Weighted cluster bounds for the t–J model on the square lattice at n = 1/3

Spin-½ electrons move on an infinite two-dimensional lattice, and the operators c are projected so that no site is doubly occupied. The bond vectors, in the lattice basis, are (1,0), (0,1). Each site has four bonds.

  H = Σ_bonds [−t T_ij + J(S_i·S_j − (1/4) n_i n_j)],

with T_ij = Σ_σ (c†_iσ c_jσ + h.c.), n_i = n_i↑ + n_i↓ and S_i the spin at i. Here t = 1 and J = 1. There are n = 1/3 electrons per site, and e is the ground-state energy per site. How well do clusters of 2 to 10 sites bound e from below?

Bounds are rounded outwards (lower ones down, upper ones up). Unless stated otherwise, gaps and percentages come from the printed numbers.

Single bonds. First write H as a sum of two-site operators h.
  2 per cell: h = −T_12 + S_1·S_2 − 0.25 n_1 n_2. With N = 0 to 2 electrons the lowest levels are 0, −1 and −1.
A bond holds N = 2/3 on average, and the cheapest mixture has N = 0 and 1, with weights 1/3 and 2/3, so e ≥ 2 × [1/3 × (0) + 2/3 × (−1)] ≥ −1.3334.

Upper bounds come from trial states. Uncorrelated sites, filled at random, have energy −1/18. A Fermi sea with one fixed spin direction on each site (a net spin of 0.17 per site) gives e ≤ −0.7500. Separate strips holding 7/8 of the bonds, in matrix-product states of bond dimension 120, give e ≤ −0.8577. A gap is the distance from a lower bound to −0.8577, relative to the energy −1/18 + 0.8577 ≈ 0.8021 gained over the uncorrelated sites.

Anderson's clusters. Averaging a ground state over the lattice's symmetries keeps its energy and gives equivalent terms equal means. So if a cluster operator h has the same total coefficient, for each type of term, as one cell of H − μ Σ n_i, then e − (1/3)μ = ⟨h⟩, which is at least the lowest level λ of h over all sectors of particle number and Sᶻ. Each bound has its own best μ, and a cluster's means refer to a mixture of the lowest states of h with the right density. The table gives the lower bound on e when each total is shared equally, and when the shares are optimized. Sites are named by position, so 10 is the site at (1,0).
row | sites | shape | bonds | largest sector | equal weights | optimized | gap | seconds
(a) | 00 01 10 | path | 2 | 6 | −1.4143 | −1.3334 | 59% | <0.1
(b) | 00 01 10 11 | 4-ring | 4 | 12 | −1.2288 | −1.2288 | 46% | <0.1
(c) | 00 01 02 11 | star | 3 | 12 | −1.3391 | −1.2307 | 47% | <0.1
(d) | 00 01 02 10 11 | 4-ring, one dangling site | 5 | 30 | −1.2640 | −1.2100 | 44% | 0.1
(e) | 01 10 11 12 21 | star | 4 | 30 | −1.3334 | −1.2043 | 43% | 0.1
(f) | 00 01 02 10 11 12 | two 4-rings | 7 | 90 | −1.2312 | −1.2058 | 43% | 0.2
(g) | 01 02 10 11 12 21 | 4-ring, two dangling sites | 6 | 90 | −1.3141 | −1.2043 | 43% | 0.2
(h) | 00 01 02 10 11 12 21 | two 4-rings, one dangling site | 8 | 210 | −1.1900 | −1.1250 | 33% | 0.6
(i) | 00 01 02 10 11 12 20 21 | three 4-rings | 10 | 560 | −1.1296 | −1.0902 | 29% | 0.9
(j) | 01 02 10 11 12 13 21 22 | two 4-rings, two dangling sites | 9 | 560 | −1.1616 | −1.0754 | 27% | 0.8
(k) | 00 01 02 10 11 12 20 21 22 | four 4-rings | 12 | 1680 | −1.0673 | −1.0489 | 24% | 1
(l) | 01 02 03 10 11 12 13 21 22 | three 4-rings, one dangling site | 11 | 1680 | −1.1365 | −1.0625 | 26% | 4
(m) | 01 02 03 10 11 12 13 21 22 23 | four 4-rings, one dangling site | 13 | 4200 | −1.0833 | −1.0352 | 22% | 7
(n) | 01 02 10 11 12 13 20 21 22 31 | three 4-rings, two dangling sites | 12 | 4200 | −1.1362 | −1.0488 | 24% | 7
With equal weights (d), (e), (f), (g), (l), (m) and (n) each lose to some smaller cluster. Optimized, (k) with 9 sites beats every equal-weight row. At equal size, optimized (e) beats (d), (g) beats (f) and (j) beats (i) despite having fewer bonds.

Number the sites as listed, from 1. Row (c) has bonds 12 23 24. Its optimized weights, at μ = −2.71, round to
  h = −2(T_12 + T_23 + T_24)/3 + 2(S_1·S_2 + S_2·S_3 + S_2·S_4)/3 − 0.5(n_1 n_2 + n_2 n_3 + n_2 n_4)/3 + 1.22(n_1 + n_3 + n_4)/3 + 1.49 n_2.
With 0, 1, 2, … electrons the lowest levels are about 0.00, −0.327, −0.328, 0.22, 1.38. The proved minimum gives e ≥ −0.3279 − 2.71 × 1/3 ≥ −1.2313. A separate certificate, not shown, has less rounded coefficients, and its own minimum over all particle numbers gives −1.2307.

Row (d) has bonds 12 14 23 25 45. Its optimized weights, at μ = −3.03, round to
  h = −1.01(T_12 + T_25)/2 − 0.54(T_14 + T_45)/2 − 0.45 T_23 + 0.87(S_1·S_2 + S_2·S_5)/2 + 0.66(S_1·S_4 + S_4·S_5)/2 + 0.47 S_2·S_3 − 0.29(n_1 n_2 + n_2 n_5)/2 − 0.02(n_1 n_4 + n_4 n_5)/2 − 0.19 n_2 n_3 + 1.14(n_1 + n_5)/2 + 1.12 n_2 + 0.36 n_3 + 0.41 n_4.
The levels are about 0.00, −0.201, −0.200, 0.15, 0.77, 1.66. The proved minimum gives e ≥ −0.2006 − 3.03 × 1/3 = −1.2106. A separate certificate with less rounded coefficients gives −1.2100.

Row (e) has bonds 13 23 34 35. Its optimized weights, at μ = −2.96, round to
  h = −2(T_13 + T_23 + T_34 + T_35)/4 + 2(S_1·S_3 + S_2·S_3 + S_3·S_4 + S_3·S_5)/4 − 0.5(n_1 n_3 + n_2 n_3 + n_3 n_4 + n_3 n_5)/4 + 1.46(n_1 + n_2 + n_4 + n_5)/4 + 1.5 n_3.
The levels are about 0.00, −0.217, −0.218, 0.22, 0.63, 1.71. The proved minimum gives e ≥ −0.2178 − 2.96 × 1/3 ≥ −1.2045. A separate certificate with less rounded coefficients gives −1.2043.

Row (k) has bonds 12 14 23 25 36 45 47 56 58 69 78 89. In its certificate, at μ = −1.72, h is the sum over rows of the coefficient times the average of the operators.
operators | equal share | mean at equal shares (uncertified) | optimized coefficient, rounded
T_ij, total −2:
  T_12, T_14, T_23, T_36, T_47, T_69, T_78, T_89 | 2/3 | 0.48 | −1.18
  T_25, T_45, T_56, T_58 | 1/3 | 0.48 | −0.82
S_i·S_j, total 2:
  S_1·S_2, S_1·S_4, S_2·S_3, S_3·S_6, S_4·S_7, S_6·S_9, S_7·S_8, S_8·S_9 | 2/3 | −0.02 | 1.04
  S_2·S_5, S_4·S_5, S_5·S_6, S_5·S_8 | 1/3 | −0.05 | 0.96
n_i n_j, total −0.5:
  n_1 n_2, n_1 n_4, n_2 n_3, n_3 n_6, n_4 n_7, n_6 n_9, n_7 n_8, n_8 n_9 | 2/3 | 0.05 | −0.6
  n_2 n_5, n_4 n_5, n_5 n_6, n_5 n_8 | 1/3 | 0.11 | 0.1
n_i, total 1.72:
  n_1, n_3, n_7, n_9 | 4/9 | 0.28 | 0.57
  n_2, n_4, n_6, n_8 | 4/9 | 0.37 | 0.83
  n_5 | 1/9 | 0.41 | 0.32
The levels are about 0.00, −0.28, −0.475, −0.476, −0.476, −0.41, −0.34, −0.13, 0.10, 0.45. The proved minimum gives e ≥ −0.4757 − 1.72 × 1/3 ≥ −1.0491. A separate certificate with less rounded coefficients gives −1.0489. Equal weights let ⟨n_5⟩ exceed ⟨n_1⟩ by 0.13, and the optimum brings both to about 0.33.

Reweighting (k) gains 0.0184, or 8.8% of its gap at equal weights. By the unrounded bounds of separate runs, reweighting only n_i n_j gives 77% of that gain, only n_i gives 60%, only S_i·S_j gives 42% and only T_ij gives under 1%. Reweighting all but n_i n_j gives 97%, all but n_i gives 83%, all but S_i·S_j gives 95% and all but T_ij gives 91%.

The gap 0.1912 of (k) splits among the terms of H by the difference of their uncertified means:
term | coefficient per site | mean in the bound | in the best trial state | part of the gap
T_ij | −2 | 0.4715 | 0.3812 | 0.181
S_i·S_j | 2 | −0.0350 | −0.0270 | 0.016
n_i n_j | −0.5 | 0.0715 | 0.0828 | −0.006

Result: −1.0352 ≤ e ≤ −0.8577, a gap of 22%. The lower bound comes from row (m), by a separate certificate that is not shown. The best mean-field energy found, −0.7500, is too high by 0.1077 to 0.2852.